Bounds on the charge dispersion of a superconducting island with Josephson energy −6 cos φ + 0.4 cos 2φ

A superconducting island has H = 4(n − g)² + V in units of its charging energy e²/2C, with V = −6 cos φ + 0.4 cos 2φ. The phase φ has period 2π, and n = −i d/dφ counts Cooper pairs, with no cut-off. The offset charge is g. V has a local minimum of −5.60 at φ = 0; a local maximum of 6.40 at φ = π. Bound the charge dispersion, Δ, which is the ground energy at g = ½ minus that at g = 0.

Bounds, including derived ones, are rounded outwards (lower ones down, upper ones up). Percentages and the relative width of Δ's interval come from the printed numbers.

Gauging g away makes ψ periodic at g = 0 and antiperiodic at g = ½. Let E₀ be the lowest periodic level, and E₊ and E₋ the lowest even and odd antiperiodic ones, so that Δ = min(E₊, E₋) − E₀. In z = cos φ, V = 0.8z² − 6z − 0.4. Each of these states has the sign of a known function G, so μₜ = ∫zᵗ Gψ dφ are moments of a positive measure (Handy and Bessis). Write (H − E)Gh = GR, with primes for d/dz. Then ∫GRψ = 0 for h = zᵗ is their recursion, and their Hankel minors are nonnegative.
For E₀, with G = 1 and μ₀ = 1:
  R = (4z² − 4)h″ + 4zh′ + (0.8z² − 6z − 0.4 − E)h
  0.8μₜ₊₂ − 6μₜ₊₁ + [0.4(10t² − 1) − E]μₜ − 4t(t − 1)μₜ₋₂ = 0
  μ₂ = 0.5 + 1.25E + 7.5μ₁
  μ₃ = 3.75 + 9.375E + 51.75μ₁ + 1.25Eμ₁
  μ₄ = (454 + 745E + 25E² + 3870μ₁ + 300Eμ₁)/16
  μ₂ − μ₁² = 0.5 + 1.25E + 7.5μ₁ − μ₁² ≥ 0
For E₊, with G = cos(φ/2) and μ₀ = 1:
  R = (4z² − 4)h″ + (8z − 4)h′ + (0.8z² − 6z + 0.6 − E)h
  0.8μₜ₊₂ − 6μₜ₊₁ + [0.2(20t² + 20t + 3) − E]μₜ − 4tμₜ₋₁ − 4t(t − 1)μₜ₋₂ = 0
  μ₂ = −0.75 + 1.25E + 7.5μ₁
  μ₃ = −0.625 + 9.375E + 45.5μ₁ + 1.25Eμ₁
  μ₄ = (454 + 495E + 25E² + 1930μ₁ + 300Eμ₁)/16
  μ₂ − μ₁² = −0.75 + 1.25E + 7.5μ₁ − μ₁² ≥ 0
For E₋, with G = sin(φ/2) and μ₀ = 1:
  R = (4z² − 4)h″ + (8z + 4)h′ + (0.8z² − 6z + 0.6 − E)h
  0.8μₜ₊₂ − 6μₜ₊₁ + [0.2(20t² + 20t + 3) − E]μₜ + 4tμₜ₋₁ − 4t(t − 1)μₜ₋₂ = 0
  μ₂ = −0.75 + 1.25E + 7.5μ₁
  μ₃ = −10.625 + 9.375E + 45.5μ₁ + 1.25Eμ₁
  μ₄ = (−746 + 495E + 25E² + 1610μ₁ + 300Eμ₁)/16
  μ₂ − μ₁² = −0.75 + 1.25E + 7.5μ₁ − μ₁² ≥ 0

An h with R > 0 contradicts this, and so excludes E. For G = 1 and E = −2.736,
  h = −z⁴ + 15z³ + 190z² + 674z + 651
  h′ = −4z³ + 45z² + 380z + 674
  h″ = −12z² + 90z + 380
  R = −0.8z⁶ + 18z⁵ − 4.336z⁴ − 25.76z³ + 8.64z² + 4.464z + 0.736
R is positive for −1 < z < 1, with minimum 0.33 at z ≈ 0.888. As h > 0 too, the local energy E + R/h exceeds E, and E₀ > −2.736 (Barta).
For G = 1 and E = −2.7326,
  h = z⁴ − 16z³ − 200z² − 710.5z − 685.3
  h′ = 4z³ − 48z² − 400z − 710.5
  h″ = 12z² − 96z − 400
  R = 0.8z⁶ − 18.8z⁵ + 2.3326z⁴ + 18.2784z³ + 0.24z² − 3.5123z + 1.46922
R is positive for −1 < z < 1. Here h < 0, so the local energy E + R/h is below E, and E₀ < −2.7326.
For G = cos(φ/2) and E = −2.686,
  h = z² + 5.7z + 9.38
  h′ = 2z + 5.7
  h″ = 2
  R = 0.8z⁴ − 1.44z³ + 0.59z² + 0.0502z + 0.02268
R is positive for −1 < z < 1, with minimum 0.020 at z ≈ 0.940. Also h > 0, so E₊ > −2.686.
For G = cos(φ/2) and E = −2.67,
  h = −z² − 5.87z − 9.46
  h′ = −2z − 5.87
  h″ = −2
  R = −0.8z⁴ + 1.304z³ + 0.382z² − 1.3949z + 0.5458
R is positive for −1 < z < 1, with minimum 0.011 at z ≈ 0.728. Here h < 0, so the local energy E + R/h is below E, and E₊ < −2.67.
Together these prove 0.0466 < E₊ − E₀ < 0.066. The table has the best bounds found as more moments are used, each with an exactly checked h. Diagonalization guides the search for E.

moments up to | E₀ | E₊ | E₋ | Δ | seconds
z⁴ | [−2.83, −2.61] | [−2.6845, −2.671] | [2.26, 2.47] | ≤ 0.159 | 0.09
z⁶ | [−2.7353, −2.7336] | [−2.68133, −2.68108] | [2.3790, 2.3805] | [0.05227, 0.05422] | 0.1
z⁸ | [−2.7344717, −2.7344688] | [−2.68118047, −2.68117996] | [2.3796352, 2.3796378] | [0.05328833, 0.05329174] | 0.1

The last interval for Δ has a width of 6.4×10⁻⁵ times its midpoint. At g = ½ the ground state is even about φ = 0 in this gauge, and the first excitation energy lies in [5.06081516, 5.06081827].

The same method gives Δ as the capacitance is scaled, with V and the unit of energy kept. The semiclassical estimate is 2ω exp(−S)/√(eπ), where ω is a well's harmonic quantum and S the action under the barrier at ω/2 above the minimum.

factor | Δ | ω | S | estimate | against the nearer bound
0.5 | [0.4199854, 0.4199860] | 8.390 | 2.554 | 0.447 | 6.4% above
1 | [0.05328833, 0.05329174] | 5.933 | 4.322 | 0.0539 | 1.1% above
2 | [0.0029488, 0.0029511] | 4.195 | 6.889 | 0.00293 | within 1%
3 | [0.000327383, 0.000327471] | 3.425 | 8.889 | 3.23×10⁻⁴ | 1.3% below